The Jordan–Wigner solution of a cluster–Ising model on an open chain of six sites

Each site has a spin ½ with Pauli matrices X, Y, Z, and a string is a product of these. Enclose the lowest eigenvalue E₀ of
  (a) H = −3X₁Z₂X₃ − 3X₂Z₃X₄ − 3X₃Z₄X₅ − 3X₄Z₅X₆ + Y₁Y₂ + Y₂Y₃ + Y₃Y₄ + Y₄Y₅ + Y₅Y₆
  (b) H = X₁Z₂X₃ − 2X₂Z₃X₄ − 2X₃Z₄X₅ − 2X₄Z₅X₆ − Y₁Y₂ − Y₂Y₃ − Y₃Y₄ − 2Y₄Y₅ − Y₅Y₆
  (c) H = −X₁Z₂X₃ − X₂Z₃X₄ − X₃Z₄X₅ − X₄Z₅X₆ − 2Y₁Y₂ − 2Y₂Y₃ − 2Y₃Y₄ − 2Y₄Y₅ − 2Y₅Y₆
  (d) H = −3X₁Z₂X₃ − 3X₂Z₃X₄ + X₃Z₄X₅ − 3X₄Z₅X₆ + Y₁Y₂ + Y₂Y₃ − Y₃Y₄ − Y₄Y₅ − 3Y₅Y₆

Bounds, including intermediate ones, are rounded outwards (lower ones down, upper ones up). Percentages come from the rounded numbers as printed.

(a) Let aⱼ = Z₁⋯Zⱼ₋₁Xⱼ and bⱼ = Z₁⋯Zⱼ₋₁Yⱼ, which all anticommute and square to 1. Then X₁Z₂X₃ = ia₃b₁, X₂Z₃X₄ = ia₄b₂, X₃Z₄X₅ = ia₅b₃, X₄Z₅X₆ = ia₆b₄, Y₁Y₂ = ia₁b₂, Y₂Y₃ = ia₂b₃, Y₃Y₄ = ia₃b₄, Y₄Y₅ = ia₄b₅, Y₅Y₆ = ia₅b₆. So H = Σ Mⱼₖ iaⱼbₖ. Rotating the a's and the b's separately makes M diagonal, so the levels are Σ ±ε over its singular values ε.

Here M = [[0, 1, 0, 0, 0, 0], [0, 0, 1, 0, 0, 0], [−3, 0, 0, 1, 0, 0], [0, −3, 0, 0, 1, 0], [0, 0, −3, 0, 0, 1], [0, 0, 0, −3, 0, 0]] and MMᵀ = [[1, 0, 0, −3, 0, 0], [0, 1, 0, 0, −3, 0], [0, 0, 10, 0, 0, −3], [−3, 0, 0, 10, 0, 0], [0, −3, 0, 0, 10, 0], [0, 0, −3, 0, 0, 9]], with characteristic polynomial x⁶ − 41x⁵ + 622x⁴ − 4141x³ + 10382x² − 1801x + 81 = (x² − 11x + 1)²(x² − 19x + 81). Its roots x = ε² give
  ε² = 11/2 − 3√13/2, so 0.302 < ε < 0.303, twice
  ε² = 11/2 + 3√13/2, so 3.302 < ε < 3.303, twice
  ε² = 19/2 − √37/2, so 2.541 < ε < 2.542
  ε² = 19/2 + √37/2, so 3.541 < ε < 3.542
The lowest level is at least −0.303 − 0.303 − 2.542 − 3.303 − 3.303 − 3.542 = −13.296 and at most −13.290.

So −13.296 ≤ E₀ ≤ −13.290, and the gap 2ε to the next level is at least 0.604. The term-by-term bound, −17, is 28% deeper than this lower bound.

(b) Here M = [[0, −1, 0, 0, 0, 0], [0, 0, −1, 0, 0, 0], [1, 0, 0, −1, 0, 0], [0, −2, 0, 0, −2, 0], [0, 0, −2, 0, 0, −1], [0, 0, 0, −2, 0, 0]] and MMᵀ = [[1, 0, 0, 2, 0, 0], [0, 1, 0, 0, 2, 0], [0, 0, 2, 0, 0, 2], [2, 0, 0, 8, 0, 0], [0, 2, 0, 0, 5, 0], [0, 0, 2, 0, 0, 4]], with characteristic polynomial x⁶ − 21x⁵ + 153x⁴ − 447x³ + 438x² − 156x + 16 = (x² − 6x + 1)(x² − 9x + 4)(x² − 6x + 4). Its roots x = ε² give
  ε² = 3 − 2√2, so 0.414 < ε < 0.415
  ε² = 3 + 2√2, so 2.414 < ε < 2.415
  ε² = 9/2 − √65/2, so 0.684 < ε < 0.685
  ε² = 9/2 + √65/2, so 2.92 < ε < 2.921
  ε² = 3 − √5, so 0.874 < ε < 0.875
  ε² = 3 + √5, so 2.288 < ε < 2.289
The lowest level is at least −0.415 − 0.685 − 0.875 − 2.289 − 2.415 − 2.921 = −9.6 and at most −9.594.

So −9.600 ≤ E₀ ≤ −9.594, and the gap 2ε to the next level is at least 0.828. The term-by-term bound, −13, is 35% deeper than this lower bound.

(c) Here M = [[0, −2, 0, 0, 0, 0], [0, 0, −2, 0, 0, 0], [−1, 0, 0, −2, 0, 0], [0, −1, 0, 0, −2, 0], [0, 0, −1, 0, 0, −2], [0, 0, 0, −1, 0, 0]] and MMᵀ = [[4, 0, 0, 2, 0, 0], [0, 4, 0, 0, 2, 0], [0, 0, 5, 0, 0, 2], [2, 0, 0, 5, 0, 0], [0, 2, 0, 0, 5, 0], [0, 0, 2, 0, 0, 1]], with characteristic polynomial x⁶ − 24x⁵ + 222x⁴ − 984x³ + 2097x² − 1824x + 256 = (x² − 6x + 1)(x² − 9x + 16)². Its roots x = ε² give
  ε² = 3 − 2√2, so 0.414 < ε < 0.415
  ε² = 3 + 2√2, so 2.414 < ε < 2.415
  ε² = 9/2 − √17/2, so 1.561 < ε < 1.562, twice
  ε² = 9/2 + √17/2, so 2.561 < ε < 2.562, twice
The lowest level is at least −0.415 − 1.562 − 1.562 − 2.415 − 2.562 − 2.562 = −11.078 and at most −11.072.

So −11.078 ≤ E₀ ≤ −11.072, and the gap 2ε to the next level is at least 0.828. The term-by-term bound, −14, is 26% deeper than this lower bound.

(d) Here M = [[0, 1, 0, 0, 0, 0], [0, 0, 1, 0, 0, 0], [−3, 0, 0, −1, 0, 0], [0, −3, 0, 0, −1, 0], [0, 0, 1, 0, 0, −3], [0, 0, 0, −3, 0, 0]] and MMᵀ = [[1, 0, 0, −3, 0, 0], [0, 1, 0, 0, 1, 0], [0, 0, 10, 0, 0, 3], [−3, 0, 0, 10, 0, 0], [0, 1, 0, 0, 10, 0], [0, 0, 3, 0, 0, 9]], with characteristic polynomial x⁶ − 41x⁵ + 630x⁴ − 4381x³ + 12710x² − 9081x + 729 = (x² − 11x + 1)(x² − 11x + 9)(x² − 19x + 81). Its roots x = ε² give
  ε² = 11/2 − 3√13/2, so 0.302 < ε < 0.303
  ε² = 11/2 + 3√13/2, so 3.302 < ε < 3.303
  ε² = 11/2 − √85/2, so 0.943 < ε < 0.944
  ε² = 11/2 + √85/2, so 3.179 < ε < 3.18
  ε² = 19/2 − √37/2, so 2.541 < ε < 2.542
  ε² = 19/2 + √37/2, so 3.541 < ε < 3.542
The lowest level is at least −0.303 − 0.944 − 2.542 − 3.18 − 3.303 − 3.542 = −13.814 and at most −13.808.

So −13.814 ≤ E₀ ≤ −13.808, and the gap 2ε to the next level is at least 0.604. The term-by-term bound, −17, is 23% deeper than this lower bound.